Weighted cluster bounds for the Hubbard model with exchange on the square lattice at n = 1

Spin-½ electrons move on an infinite two-dimensional lattice. The bond vectors, in the lattice basis, are (1,0), (0,1). Each site has four bonds.

  H = Σ_bonds [−t T_ij + J S_i·S_j] + Σ_sites (U/2) q_i²,

with T_ij = Σ_σ (c†_iσ c_jσ + h.c.), q_i = n_i − 1 and S_i the spin at i. Here t = 1, J = 2 and U = 2. There is n = 1 electron per site, and e is the ground-state energy per site. How well do clusters of 2 to 8 sites bound e from below?

Bounds are rounded outwards (lower ones down, upper ones up), and levels are rounded down unless marked “about”. Unless stated otherwise, gaps and percentages come from the printed numbers.

Single bonds. Sharing each site's terms equally among its bonds writes H as a sum of two-site operators h.
  2 per cell: h = −T_12 + 2 S_1·S_2 + 0.25(q_1² + q_2²). Its covalent and even ionic singlets form [[−1.5, −2], [−2, 0.5]]. With N = 0 to 4 electrons the lowest levels are 0.5, −0.75, −0.5 − √5 ≥ −2.7361, −0.75 and 0.5.
The minima add, so e ≥ 2 × (−2.7361) = −5.4722.

Upper bounds come from trial states. Uncorrelated sites, filled at random so as to minimize just the on-site terms, have energy 0. A Hartree–Fock state in a doubled cell (local spins up to 0.38, hardly any net spin) gives e ≤ −1.7130. Separate strips holding 7/8 of the bonds, in matrix-product states of bond dimension 120, give e ≤ −1.8090. A gap is the distance from a lower bound to −1.8090, relative to the energy 1.8090 gained over the uncorrelated sites.

Anderson's clusters. Averaging a ground state over the lattice's symmetries keeps its energy and gives equivalent terms equal means. So if a cluster operator h has the same total coefficient, for each type of term, as one cell of H, then e = ⟨h⟩, which is at least the lowest level λ of h over all sectors of particle number and Sᶻ. Particle–hole symmetry makes a chemical potential unnecessary. A cluster's means refer to the lowest state of h, or to a mixture if there are several. The table gives the lower bound on e when each total is shared equally, and when the shares are optimized. Sites are named by position, so 10 is the site at (1,0).
row | sites | shape | bonds | largest sector | equal weights | optimized | gap | seconds
(a) | 00 01 10 | path | 2 | 9 | −3.5863 | −3.4805 | 92% | <0.1
(b) | 00 01 10 11 | 4-ring | 4 | 36 | −3.1351 | −3.1351 | 73% | <0.1
(c) | 00 01 02 11 | star | 3 | 36 | −2.8883 | −2.7169 | 50% | <0.1
(d) | 00 01 02 10 11 | 4-ring, one dangling site | 5 | 100 | −2.8628 | −2.6509 | 47% | 0.1
(e) | 01 10 11 12 21 | star | 4 | 100 | −2.5115 | −2.3068 | 28% | <0.1
(f) | 00 01 02 10 11 12 | two 4-rings | 7 | 400 | −2.8138 | −2.6128 | 44% | 0.3
(g) | 01 02 10 11 12 21 | 4-ring, two dangling sites | 6 | 400 | −2.6450 | −2.2984 | 27% | 0.5
(h) | 00 01 02 10 11 12 21 | two 4-rings, one dangling site | 8 | 1225 | −2.6612 | −2.2937 | 27% | 3
(i) | 00 01 02 10 11 12 20 21 | three 4-rings | 10 | 4900 | −2.6524 | −2.2742 | 26% | 11
(j) | 01 02 10 11 12 13 21 22 | two 4-rings, two dangling sites | 9 | 4900 | −2.7022 | −2.2760 | 26% | 5
With equal weights (f), (g), (h), (i) and (j) each lose to some smaller cluster. Optimized, (e) with 5 sites beats every equal-weight row. At equal size, optimized (c) beats (b), (e) beats (d) and (g) beats (f) despite having fewer bonds.

Number the sites as listed, from 1. Row (a) has bonds 12 13. Its optimized weights round to
  h = −2(T_12 + T_13)/2 + 4(S_1·S_2 + S_1·S_3)/2 + 1.48 q_1² − 0.48(q_2² + q_3²)/2.
With 0, 1, 2, … electrons the lowest levels are about 1.00, −1.28, −3.482, −3.480, −3.482, −1.28, 1.00. The proved minimum gives e ≥ −3.4819. A separate certificate, not shown, has less rounded coefficients, and its own minimum over all particle numbers gives −3.4805.

Row (e) has bonds 13 23 34 35. Its optimized weights round to
  h = −2(T_13 + T_23 + T_34 + T_35)/4 + 4(S_1·S_3 + S_2·S_3 + S_3·S_4 + S_3·S_5)/4 − 0.51(q_1² + q_2² + q_4² + q_5²)/4 + 1.51 q_3².
The levels are about 1.00, −0.98, −2.309, −2.278, −2.309, −2.306, −2.309, −2.278, −2.309, −0.98, 1.00. The proved minimum gives e ≥ −2.3090. A separate certificate with less rounded coefficients gives −2.3068.

Row (g) has bonds 12 14 25 34 45 46. Its optimized weights round to
  h = −0.04(T_12 + T_25)/2 − (T_14 + T_45)/2 − 0.96(T_34 + T_46)/2 + 0.04(S_1·S_2 + S_2·S_5)/2 + 1.99(S_1·S_4 + S_4·S_5)/2 + 1.97(S_3·S_4 + S_4·S_6)/2 − 0.26(q_1² + q_5²)/2 + 0.03 q_2² − 0.29(q_3² + q_6²)/2 + 1.52 q_4².
The levels are about 1.00, −0.97, −2.268, −2.303, −2.300, −2.303, −2.300, −2.303, −2.300, −2.303, −2.268, −0.97, 1.00. The proved minimum gives e ≥ −2.3029. A separate certificate with less rounded coefficients gives −2.2984.

Row (j) has bonds 12 14 25 34 45 47 56 58 78. In its certificate, h is the sum over rows of the coefficient times the average of the operators.
operators | equal share | mean at equal shares (uncertified) | optimized coefficient, rounded
T_ij, total −2:
  T_12, T_78 | 2/9 | 1.39 | −0.06
  T_14, T_25, T_47, T_58 | 4/9 | 0.54 | −1
  T_34, T_56 | 2/9 | 1.31 | −0.45
  T_45 | 1/9 | 0.34 | −0.49
q_i², total 1:
  q_1², q_2², q_7², q_8² | 1/2 | 0.22 | −0.11
  q_3², q_6² | 1/4 | 0.17 | −0.16
  q_4², q_5² | 1/4 | 0.24 | 1.27
S_i·S_j, total 4:
  S_1·S_2, S_7·S_8 | 2/9 | −0.48 | −0.04
  S_1·S_4, S_2·S_5, S_4·S_7, S_5·S_8 | 4/9 | −0.16 | 2
  S_3·S_4, S_5·S_6 | 2/9 | −0.45 | 1
  S_4·S_5 | 1/9 | −0.13 | 1.04
The levels are about 1.00, −0.26, −1.69, −1.86, −2.17, −2.21, −2.254, −2.256, −2.276, −2.256, −2.254, −2.21, −2.17, −1.86, −1.69, −0.26, 1.00. The proved minimum gives e ≥ −2.2761. A separate certificate with less rounded coefficients gives −2.2760. Equal weights let ⟨T_12⟩ exceed ⟨T_45⟩ by 1.05, and the optimum brings both to about 0.74.

Reweighting (j) gains 0.4262, or 48% of its gap at equal weights. By the unrounded bounds of separate runs, reweighting only S_i·S_j gives 58% of that gain, only T_ij gives 41% and only q_i² gives 6%. Reweighting all but S_i·S_j gives 78%, all but T_ij gives 71% and all but q_i² gives 82%.

The gap 0.4670 of (j) splits among the terms of H by the difference of their uncertified means:
term | coefficient per site | mean in the bound | in the best trial state | part of the gap
T_ij | −2 | 0.73929 | 0.48805 | 0.5025
q_i² | 1 | 0.20908 | 0.13624 | −0.0728
S_i·S_j | 4 | −0.25161 | −0.24230 | 0.0372
These approximate parts add up to 0.4669.

Result: −2.2742 ≤ e ≤ −1.8090, a gap of 26%. The lower bound comes from row (i), by a separate certificate that is not shown. The best mean-field energy found, −1.7130, is too high by 0.0960 to 0.5612.